How a Zeeman field on O polarizes the rest of HSO⁻

HSO⁻ lies in the yz plane, with z pointing from S to O and H on the +y side. It has S–H = 1.44 Å, S–O = 1.61 Å and ∠HSO = 109°. Ĥ is the Coulomb Hamiltonian of 14 electrons (12 more are frozen) in 9 orbitals: 6a′² 7a′² 8a′² 2a″² 9a′² 10a′² 3a″² of Hartree–Fock (RHF) in aug-cc-pVDZ, and the 2 virtual combinations closest to the STO-3G space. Its rounded integrals define a finite-basis problem, not the continuum one. Energies are in Eh, with totals counted from E(RHF) = −472.938 Eh. The Fock levels are 6a′ −1.028 (74% on O), 7a′ −0.648 (65% on S), 8a′ −0.342 (41% on S), 2a″ −0.271 (62% on O), 9a′ −0.262 (55% on O), 10a′ −0.157 (65% on O), 3a″ −0.080 (62% on S), 11a′ 0.579 (51% on S) and 12a′ 0.661 (56% on S). Percentages are uncertified weights of orbitals on atoms and, below, of vectors in excitations i → a of the RHF determinant (only the largest are listed).

ψ is the lowest of 302 ¹A′ states (in Cs), with energy E₀. Let O_b be the valence spin S_z on atom b, in Löwdin-orthogonalized projections of the valence STO-3G functions. Adding −εO_a to Ĥ, where a is O, changes ⟨O_b⟩ by εR_b to first order. Bound R_b, first when b is H. Bounds are rounded outwards. Widths are taken from the printed bounds; other table entries, intermediate steps and diagnostics use unrounded values.

As an exception, the self-response's ratio to the uncoupled one comes from the printed numbers. Its range is rounded outwards.

R_b = 2⟨f|K⁻¹|g⟩, where K = Ĥ − E₀, and f and g are O_aψ and O_bψ, both triplets. An untimed diagonalization, then verified, supplies ψ and the gap in K ⪰ Δ for each symmetry in which f has a part:
symmetry | states | lowest state | Δ | f consists of | ‖f‖ | ‖g‖ | ⟨f, g⟩
³A′ | 322 | 51% 10a′ → 11a′ | 0.319 | 33% 9a′ → 12a′ and 26% 6a′ → 12a′ | 0.4215 | 0.3878 | −0.0148

For any x and y, with residuals r = f − Kx and s = g − Ky, J = ⟨f, y⟩ + ⟨x, s⟩ is off by ⟨r|K⁻¹|s⟩. As ‖2K⁻¹ − 1/Δ‖ ≤ 1/Δ, R_b lies in 2J + (⟨r, s⟩ ± ‖r‖‖s‖)/Δ (Barnsley–Robinson). With x = y = 0 this is (−0.01481 ± 0.4215×0.3878)/0.319 ≈ [−0.56, 0.47]. Taking x = f/ω, with f's mean excitation energy ω = 0.564, and y likewise, gives −0.1014 + (−0.003840 ± 0.2130×0.1412)/0.319 ≈ [−0.21, −0.01]. Later rows make J stationary in larger spaces: the span of O_cψ over all atoms c, or excitations of the determinant. Widths are relative to the uncertified R_b = −0.122.
x and y | dimension | ms | 2J | centre shift | ± | R_b | relative width | R_a
x = y = 0 | 0 | 1 | 0 | −0.046 | 0.512 | [−0.56, 0.47] | 844% | [0.00, 1.12]
x ∝ f, y ∝ g | 1 | 1 | −0.101 | −0.012 | 0.094 | [−0.21, −0.01] | 164% | [0.62, 0.92]
span of all O_cψ | 2 | 2 | −0.101 | −0.024 | 0.094 | [−0.22, −0.03] | 156% | [0.63, 0.92]
singles | 10 | 2 | −0.09 | −0.06 | 0.188 | [−0.34, 0.04] | 311% | [0.66, 1.01]
up to doubles | 72 | 2 | −0.114 | −0.022 | 0.131 | [−0.27, 0.00] | 221% | [0.70, 0.91]
up to triples | 222 | 3 | −0.12192 | −0.00027 | 0.00095 | [−0.1232, −0.1212] | 1.6% | [0.7408, 0.7419]

For all atoms, beside the uncertified sum over uncoupled RHF orbitals:
b | bonds from O | ⟨f, g⟩ | uncoupled | x ∝ f, y ∝ g | span of all O_cψ | up to triples | first of all the trial spaces to fix the sign
O | 0 | 0.1777 | 0.274 | [0.62, 0.92] | [0.63, 0.92] | [0.7408, 0.7419] | x ∝ f, y ∝ g
S | 1 | −0.1629 | −0.239 | [−0.83, −0.50] | [−0.80, −0.50] | [−0.6202, −0.6182] | x ∝ f, y ∝ g
H | 2 | −0.0148 | −0.035 | [−0.21, −0.01] | [−0.22, −0.03] | [−0.1232, −0.1212] | x ∝ f, y ∝ g

Alternation of the sign with the number of bonds provably fails at H. By the best bounds on R_a, the self-response is 2.70 to 2.71 times the uncoupled one.